Moment hierarchy for the spin-1/2 XXZ model in a field on the doubly decorated tungsten carbide net, J = (1, 1), Δ = −0.25, h = 1

Spins 1/2 with Pauli matrices X, Y, Z sit on the infinite tungsten carbide net with two extra sites in a row on every bond. Its 3D cell has 14 sites (A1, A2, B1 to B12), and B7(0,−1,−1) is B7 shifted by (0,−1,−1) cells. Each cell's 18 bonds form two symmetry classes:
class 1, J₁ = 1: A1–B1, A1–B2, A1–B4, A1–B5, A1–B8, A1–B12, A2–B3, A2–B6, A2–B7(0,−1,−1), A2–B9, A2–B10, A2–B11 (making six-arm stars)
class 2, J₂ = 1: B1–B7, B2–B3, B4–B11(0,0,1), B5–B6(−1,0,0), B8–B10(−1,0,1), B9–B12(0,−1,0) (making dimers)
H = Σ J (XᵢXⱼ + YᵢYⱼ + Δ ZᵢZⱼ) − h Σ Zᵢ counts each bond once, with Δ = −0.25 and h = 1. Bound the ground-state energy per site, e.

Bounds and proved ranges are rounded outwards (lower ends down, upper ends up), and the levels in the term-by-term sum down. Gaps and percentages come from the printed numbers.

Let t₁, t₂ be the means of ⟨XX + YY⟩ over each class, z₁, z₂ those of ⟨ZZ⟩ over each class and m(A), m(B) those of ⟨Z⟩ over each letter's sites. Then e = (6/7)t₁ + (3/7)t₂ − (3/14)z₁ − (3/28)z₂ − (1/7)m(A) − (6/7)m(B). Averaged over spin rotations about z, a bond has ⟨XX⟩ = ⟨YY⟩ = t/2. Let each bond take the field (1/6)|J| from an A site and 0.5 |J| from a B site. One bond splits into blocks with ZZ = −1 and 1, with levels 0.25 ± √(37/9), −11/12, 5/12 in class 1; −1.75, 2.25, −1.25, 0.75 in class 2. Term by term, e ≥ −(6/7) × 1.7776 − (3/7) × 1.75 > −2.2737.

Any state bounds e from above. These repeat a unit along the given cell vectors, perhaps with commuting or disjoint gates on top, so that interval arithmetic can evaluate them on the infinite lattice.
optimized unit | repeated by | e ≤
14 unentangled spins | (1,0,0) (0,1,0) (0,0,1) | −1.5652
14 spins with 18 commuting gates exp(−iθSᶻSᶻ), one a bond, in local axes | (1,0,0) (0,1,0) (0,0,1) | −1.6142
two 14-site clusters | (1,0,0) (0,1,0) (0,0,2) | −1.6079
one 16-site and one 12-site cluster joined by four 4-site and three 2-site gates | (1,2,0) (1,0,0) (0,0,1) | −1.6264

The matrix ⟨P†Q⟩ over any list of operators is positive semidefinite in every state. A ground state averaged over symmetries keeps its energy, so entries can be equated under translations and 24 point operations, and many vanish or coincide by spin symmetries and time reversal. Optimizing over the remaining entries, or moments, is a semidefinite program, whose dual certificate is verified in interval arithmetic. Lists are centred on A1 and B1, with 1 included, and reach is the sum of an operator's sites' distances from the centre, in bonds. For example, with A1, B1, B2, B4 as sites 0 to 3, the matrix's real part includes
P \ Q | X₀ | X₁ | X₂ | iZ₀Y₂ | iZ₀Y₃
X₀ | 1 | (1/2)t₁ | (1/2)t₁ | (1/2)t₁ | (1/2)t₁
X₁ | (1/2)t₁ | 1 | ⟨X₁X₂⟩ | 0 | 0
X₂ | (1/2)t₁ | ⟨X₁X₂⟩ | 1 | −z₁ | 0
iZ₀Y₂ | (1/2)t₁ | 0 | −z₁ | 1 | ⟨Y₂Y₃⟩
iZ₀Y₃ | (1/2)t₁ | 0 | 0 | ⟨Y₂Y₃⟩ | 1

rung | operators added (how many at each centre) | moments | e ≥ | relative gap to −1.6264 | seconds
1 | X, Y, Z to reach 1 (21+9); H's own bond strings to reach 1 (18+6) | 23 | −1.7534 | 7.8% | <0.1
2 | X, Y, Z to reach 3 (57+57); H's own bond strings to reach 5 (54+54) | 405 | −1.7534 | 7.8% | 0.3
3 | other Pauli strings on bonds to reach 3 (72+48) | 535 | −1.6770 | 3.1% | 0.5
4 | products of spins two steps apart to reach 2 (189+63) | 1078 | −1.6628 | 2.2% | 2
5 | X, Y, Z to reach 5 (237+177); H's own bond strings to reach 7 (144+84); other Pauli strings on bonds to reach 7 (288+168) | 3969 | −1.6469 | 1.3% | 35
Three-spin products live on connected triples.

Starting from rung 4's −1.6628, each group of operators is either dropped or extended by one shell, and the extensions' gains were used to choose rung 5:
operators | e ≥ if dropped | next reach (how many) | moments | e ≥ if extended
X, Y, Z | −1.6712 | 4 (147+87) | 1508 | −1.6561
H's own bond strings | −1.6676 | 7 (144+84) | 1674 | −1.6574
other Pauli strings on bonds | −1.6671 | 5 (108+108) | 1440 | −1.6556
products of spins two steps apart | −1.6770 | 4 (243+243) | 2347 | −1.6551
three-spin products | absent | 2 (405+27) | 1498 | −1.6608
Dropping products of spins two steps apart costs most, 0.0142 or 39% of that rung's gap. Of the extensions that were run, that of products of spins two steps apart gains most, 0.0077 or 21% of that rung's gap. Adding other Pauli strings on bonds gained 0.0764 at first, but only 0.0043 of that is lost by dropping them now.

Rung 5 raises the −2.2737 found by hand to −1.6469, with a separate certificate that isn't printed. So −1.6469 ≤ e ≤ −1.6264, which is 0.0612 to 0.0817 below the unentangled state's −1.5652. Diagonalizing 14 sites with periods (1,0,0) (0,1,0) (0,0,1) gives an uncertified −1.6574, which the lower bound rules out for the infinite lattice. Minimizing and maximizing a mean under rung 4 and e ≤ −1.6264 bounds it too.
symmetry-averaged mean | rung 5, uncertified | best trial state | proved range
t₁ | −0.922 | −0.897 | −1.062 to −0.733
t₂ | −0.862 | −0.830 | −1.268 to −0.510
z₁ | −0.001 | 0.026 | not run
z₂ | 0.115 | 0.143 | not run
m(A) | 0.240 | 0.254 | not run
m(B) | 0.514 | 0.519 | 0.288 to 0.709
XX on A1–B3 (2 steps) | 0.393 | not run | 0.283 to 0.495
XX on A1–A2 (3 steps) | −0.392 | not run | −0.624 to −0.169
XX on A1–B6 (4 steps) | 0.359 | not run | 0.119 to 0.543
XX on A1–B11 (4 steps) | 0.359 | not run | not run

At other values of h, rung 4 and a state with commuting gates, its repeating unit and angles chosen afresh for each row, give these bounds, beside some of the rung's uncertified means:
h | e ≥ | e ≤ | relative gap | m(A) | m(B) | XX on A1–B3
0.25 | −1.4561 | −1.3956 | 4.3% | 0.06 | 0.10 | 0.48
0.5 | −1.4945 | −1.4380 | 3.9% | 0.11 | 0.23 | 0.47
0.75 | −1.5626 | −1.5104 | 3.5% | 0.17 | 0.36 | 0.45
1.25 | −1.7948 | −1.7492 | 2.6% | 0.32 | 0.63 | 0.37
1.5 | −1.9554 | −1.9139 | 2.2% | 0.40 | 0.74 | 0.31
2 | −2.3421 | −2.3263 | 0.68% | 0.70 | 0.89 | 0.19